Josephson array at offset charge 1/5 on the body-centred cubic lattice: moment bootstrap

On the infinite body-centred cubic lattice, each site has a phase θ and an integer charge n = −i∂/∂θ. A site has 8 neighbours. With ν = n − 1/5 and θ_ij = θ_i − θ_j,
H = ½ Σ ν_i² − 0.05 Σ_⟨ij⟩ cos θ_ij.
Bound the ground-state energy per site, e.

Bounds and proved ranges are rounded outwards (lower ends down, upper ends up). Gaps come from the rounded bounds.

A first lower bound is an uncertainty relation. Let C + iS = 0.05 Σ_j exp i(θ − θ_j) around a site, so that C² + S² ≤ 0.16. For A = ν − i(3/4)S, A†A ≥ 0 reads ν² ≥ ¾C − (9/16)S². A site's energy is at least ½ν² − ½C ≥ (9/32)C² − (1/8)C − 0.045, so e ≥ −53/900. Using instead ν² ≥ 0.04 and C ≤ 0.4 gives −0.18.

Trial states give the upper bounds 0.02 from mean-field theory, which has n = 0; 0.01875 from a product of clusters of 4 sites. A pair gas starts from n = 0 everywhere, with energy 0.02. Exciting a bond to the normalized first-order correction to its two sites costs Δ = 1, with matrix element τ = 0.03536. Let ψ be the square root of a distribution that excites disjoint bonds with weight y² each, y = 0.035. As ψ ≥ 0 and no off-diagonal element of H is positive, other hops can be dropped, and a bond that is excited with probability w adds at most w(Δ − 2τ/y). The monomer–dimer recursion gives w ≥ 0.001202. With 4 bonds per site that adds at most −0.00490, so e ≤ 0.01510.

The bootstrap works with the moments of a large periodic lattice's ground state, which stays a ground state when averaged over the space group, complex conjugation and the global phase. Let 1 be a neighbour of site 0, with a prime for another such neighbour, and average over the choices. Products are Weyl-ordered. Then
e = ½⟨ν²⟩ − 0.2⟨cos(θ₀ − θ₁)⟩.
Minimizing this under constraints that the ground state obeys gives a lower bound. For any operators O, the matrix ⟨O†O′⟩ is positive (positivity), and ⟨[H, O]⟩ = 0 (stationarity). As no O can lower the energy, the matrix G(O, O′) = ½⟨O†[H, O′] + O′†[H, O]⟩ is positive too (stability). For example,
⟨[H, ν₀ exp i(θ₀ − θ₁)]⟩ = −0.025 − 0.175⟨cos(θ₁ − θ₁′)⟩ − ⟨ν₀ν₁ cos(θ₀ − θ₁)⟩ + ⟨ν₀² cos(θ₀ − θ₁)⟩ + 0.025⟨cos(2θ₀ − 2θ₁)⟩ + 0.175⟨cos(2θ₀ − θ₁ − θ₁′)⟩ = 0
G(exp(iθ), exp(iθ)) = 1/2 + ⟨ν⟩
G(exp(−iθ), exp(−iθ)) = 1/2 − ⟨ν⟩
G(exp i(θ₀ − θ₁), exp i(θ₀ − θ₁)) = 1

The first rung is positivity for the operators 1, ν₀, and ν_j and exp ±iθ_0j for the 8 neighbours j of site 0. Later rungs add stationarity and stability, which grow with the moments in use, and these groups of operators (not counting any that the first rung has):
phases (9 operators): exp iθ within one step
two-step (108 operators): exp iθ_ik for two-step paths ijk that contain site 0
doubles (16 operators): exp 2iθ_ij on bonds at site 0
kicks (100 operators): exp iθ_i times 1, ν_i, ν_j or exp iθ_ij, and adjoints, on the same bonds
currents (32 operators): ν_i exp ±iθ_ij there
integers: ⟨O†N(N − 1)O′⟩ is positive for phase factors O, as N = n₀ or n₀ + n_j is a whole number
Each dual certificate is checked in interval arithmetic. Its residual is controlled by a priori bounds from ⟨ν²⟩ ≤ 0.45, which holds because e is at most the energy of n = 0.

Each row keeps the earlier constraints. Where there was a choice, the first column shows the gap that each candidate would leave, and the best was taken. Gaps to 0.01510 are relative to the best trial state's gain over the state n = 0, which is 0.02 − 0.01510 = 0.00490.
gap if added | added | moments | largest matrix | e ≥ | gap | seconds (other candidates excluded)
– | first rung | 18 | 26 | −0.03898 | 1104% | 0.02
phases 1104%, two-step 743%, doubles 800%, kicks 537%, currents 540%, integers 834%, stationarity 1104%, stability 1104% | kicks | 67 | 50 | −0.01122 | 537% | 0.07
phases 537%, two-step 536%, doubles 537%, currents 537%, integers 188%, stationarity 527%, stability 537% | integers | 126 | 50 | 0.00591 | 188% | 0.1
phases 188%, two-step 180%, doubles 188%, currents 166%, stationarity 176%, stability 188% | currents | 129 | 58 | 0.00698 | 166% | 0.2
phases 166%, two-step 97%, doubles 159%, stationarity 153%, stability 166% | two-step | 731 | 166 | 0.01037 | 97% | 3
phases 97%, doubles 93%, stationarity 82%, stability 97% | stationarity | 731 | 166 | 0.01108 | 82% | 2
phases 82%, doubles 78%, stability 82% | doubles | 767 | 182 | 0.01126 | 78% | 2
phases 78%, stability 78% | phases | 767 | 182 | 0.01126 | 78% | 3
– | stability | 819 | 182 | 0.01126 | 78% | 4
The last rung has 26 stationarity equations. Its gap is 461% without integers, 152% without currents, 148% without two-step, 93% without stationarity, 82% without doubles and still 78% without any one of kicks, phases or stability.

Some optimal moments of the first and last rungs follow. They are uncertified, and quantities at an optimum use their unrounded values. Extremizing a moment on the last rung, with the energy held below the best trial state's, proves a range for it. A dash marks a first-rung moment that isn't in e.
moment | first rung | last rung | proved range
⟨ν⟩ | – | −0.18 | −0.22 to −0.10
⟨ν²⟩ | 0.061 | 0.089 | 0.047 to 0.144
⟨cos(θ₀ − θ₁)⟩ | 0.35 | 0.17 | 0.04 to 0.29
⟨ν₀ν₁⟩ | – | 0.025 | −0.014 to 0.048
⟨cos(2θ₀ − 2θ₁)⟩ | – | −0.002 | −0.029 to 0.029
The bounds leave open whether the mean charge ⟨n⟩ = ⟨ν⟩ + 1/5 is exactly 0. In all, 0.01126 ≤ e ≤ 0.01510. Fitted to the last rung's moments, the operator A ≈ ν₀ + 0.18 − 0.078i Σ_j sin θ_0j + 0.0038i Σ_j sin 2θ_0j has ⟨A†A⟩ = 0.0064 before rounding, against 0.089 for its first term alone, so its square is a nearly tight constraint.

With kicks, integers, currents, two-step and stationarity added, at other Josephson couplings:
factor | e ≥ | trial state's e | ⟨ν⟩
1/4 | 0.019671 | 0.019688 | −0.20008 to −0.19988
1/2 | 0.01857 | 0.01876 | −0.2009 to −0.1977
2 | −0.056 | −0.029 | −0.27 to 0.18
4 | −0.272 | −0.236 | −0.28 to 0.26